Cutting a seven-site cluster with 11 bonds into fragments: lower bounds in the attractive Hubbard model

The seven sites have one orbital each, and the 11 bonds are 1–2–…–7, 1–5, 2–4, 2–5, 2–7 and 4–6. The Hamiltonian is H = −t Σ hᵢⱼ + U Σ nᵢ↑nᵢ↓, where hᵢⱼ = Σσ (c†ᵢσ cⱼσ + h.c.) hops along a bond. Here t = 1 and U = −2, so energies are in units of t.

We bound E₀, the lowest energy of this finite lattice model with five electrons, using interacting pieces of at most six sites.

Bounds are rounded outwards (lower ones down, upper ones up). Gaps and percentages come from the printed numbers.

From above, the best determinant found gives −10.933 and a Lanczos vector of spin 1/2 over 735 determinants gives E₀ ≤ −11.191, with a hopping energy of −8.65. For a lower bound, put xᵢ = nᵢ − 1 and qᵢ = xᵢ²/2. Since Σxᵢ = −2, the on-site terms equal −2Σqᵢ + 2, and any multiple μ(Σxᵢ + 2) can be subtracted. If H is cut into pieces, E₀ is at least the sum of their lowest eigenvalues, each taken over all electron numbers N and spins S (Anderson's bound).

Start with the triangles and squares. Each term is shared equally among those of the six pieces that contain it. Here μ = 0, which leaves a constant of 2. Like pieces share a row.

piece | how many | N, S | energy ≥
−(h₁₂ + h₁₅) − (1/3)h₂₅ − 2q₁ − 0.4q₂ − 0.5q₅ | 2 | 2, 0 | −4.015
−(1/3)(h₂₄ + h₂₅) − 0.5h₄₅ − 0.4q₂ − 0.5(q₄ + q₅) | 1 | 2, 0 | −1.979
−(1/3)h₂₄ − 0.5(h₂₇ + h₄₆ + h₆₇) − 0.4q₂ − 0.5q₄ − (2/3)q₆ − q₇ | 2 | 4, 0 | −2.801
−(1/2)(h₄₅ + h₄₆ + h₅₆) − (1/2)(q₄ + q₅) − (2/3)q₆ | 1 | 2, 0 | −2.488

So E₀ ≥ 2 − 2×4.015 − 1.979 − 2×2.801 − 2.488 = −16.099. The pieces' ground states disagree: ⟨h₂₄⟩ is −0.02 in {2, 4, 6, 7} but 1.21 in {2, 4, 5} (the symmetry-averaged trial state has 0.83), and ⟨q₄⟩ is 0.301 in {2, 4, 5} but 0.349 in {2, 4, 6, 7} (the trial state has 0.321). Moving a little of a term to the piece where it contributes the higher energy raises the sum.

The next table tunes the shares, then adds a free-electron piece that spans the whole graph (its minimum is −Σ|one-electron levels|), and then lets overlapping pieces trade terms Sᵢ·Sⱼ, xᵢxⱼ and longer hops that cancel in the sum. Each entry has its own tuned μ. A piece that lies inside a larger one is dropped.

pieces | how many | sites in each | equal | tuned | free piece | trades | gap/hopping energy | seconds
bonds | 11 | 2 | −20.17 | −19.45 | −13.29 | −13.29 | 24% | 0.7
stars (a site and its neighbours) | 5 | 3–6 | −13.98 | −12.91 | −12.28 | −12.00 | 9.4% | 5.2
connected triples | 20 | 3 | −17.77 | −16.79 | −12.94 | −12.60 | 16% | 2.0
triangles and squares | 6 | 3–4 | −15.96 | −15.59 | −12.87 | −12.77 | 18% | 0.5
connected sets of four | 25 | 4 | −15.74 | −13.80 | −12.59 | −12.17 | 11% | 5.5
fused triangles and squares (joined in pairs where they share a bond) | 5 | 4–5 | −13.79 | −13.00 | −12.42 | −12.14 | 11% | 1.6

For the stars, the three steps remove 38%, 23% and 10% of the equal shares' gap. The connected triples end above the triangles and squares, although the latter have up to four sites.

Here is a whole certificate on the fused triangles and squares, with the shares from the column “trades” rounded. Here μ = −0.41, which leaves a constant of 2.82. Copies are images under the symmetry (1↔3, 4↔5). A piece's slack is its mean in the symmetry-averaged trial state less its bound.

piece | copies | N, S | energy ≥ | slack
−0.39h₁₂ + 0.27h₁₄ − 0.32h₁₅ − 0.31(h₂₄ + h₄₅) + 0.17h₂₅ − q₁ − 1.01q₂ + 0.09q₄ − 0.8q₅ + 0.24x₁ + 0.16x₂ + 0.25x₄ + 0.2x₅ + 0.02(x₁x₅ + x₂x₅) + 0.01x₂x₄ − 0.01x₄x₅ − 0.32S₁·S₂ + 0.24S₁·S₅ − 0.45S₂·S₄ + 1.04S₂·S₅ − 0.16S₄·S₅ | 2 | 4, 0 | −2.327 | 0.229
−0.01h₁₂ − 0.41h₁₅ + 0.21h₁₆ − 0.03h₁₇ − 0.06h₂₅ + 0.04h₂₆ − 0.04h₂₇ − 0.37h₅₆ + 0.09h₅₇ − 0.08h₆₇ − q₁ − 0.01q₂ − 0.92q₅ − 0.04q₆ − 0.07q₇ + 0.17x₁ + 0.02x₂ + 0.33x₅ + 0.19x₆ + 0.04x₇ − 0.02x₁x₅ − 0.01(x₂x₆ + x₅x₇) + 0.01x₆x₇ + 0.32S₁·S₂ − 0.24S₁·S₅ + 0.17S₂·S₅ − 0.06S₂·S₇ − 0.58S₅·S₆ + 0.14S₅·S₇ − 0.09S₆·S₇ | 2 | 4, 0 | −1.808 | 0.149
−0.3(h₂₄ + h₂₅) + 0.24h₂₆ − 0.4h₂₇ + 0.04h₄₅ − 0.33(h₄₆ + h₅₆) + 0.12(h₄₇ + h₅₇) − 0.67h₆₇ + 0.04q₂ − 0.37(q₄ + q₅) − 1.92q₆ − 1.86q₇ + 0.18x₂ + 0.05(x₄ + x₅) + 0.24x₆ + 0.27x₇ − 0.03(x₂x₄ + x₂x₅) + 0.02(x₂x₆ + x₄x₅) + 0.01(x₄x₇ + x₅x₇) − 0.02x₆x₇ − 0.76(S₂·S₄ + S₂·S₅) + 0.12S₂·S₇ + 0.32S₄·S₅ + 0.58(S₄·S₆ + S₅·S₆) − 0.14(S₄·S₇ + S₅·S₇) + 0.18S₆·S₇ | 1 | 3, 1/2 | −3.632 | 0.110
−0.6(h₁₂ + h₂₃) − 0.27(h₁₄ + h₁₅ + h₃₄ + h₃₅) − 0.21(h₁₆ + h₃₆ + h₄₇ + h₅₇) + 0.03(h₁₇ + h₃₇) − 0.5(h₂₄ + h₂₅) − 0.32h₂₆ − 0.52h₂₇ − 0.42h₄₅ − 0.3(h₄₆ + h₅₆) − 0.17h₆₇ − 0.13x₂ − 0.42(x₄ + x₅) − 0.21x₆ + 0.06x₇ | 1 | free | −3.071 | 0.094

So E₀ ≥ 2.82 − 2×2.327 − 2×1.808 − 3.632 − 3.071 = −12.153. The slacks of all copies add up to 0.960, which is this certificate's gap up to rounding, and 48% of that lies in the piece on {1, 2, 4, 5} and its image. The best entry in the table of all the cuts gives −12.00 ≤ E₀ ≤ −11.191.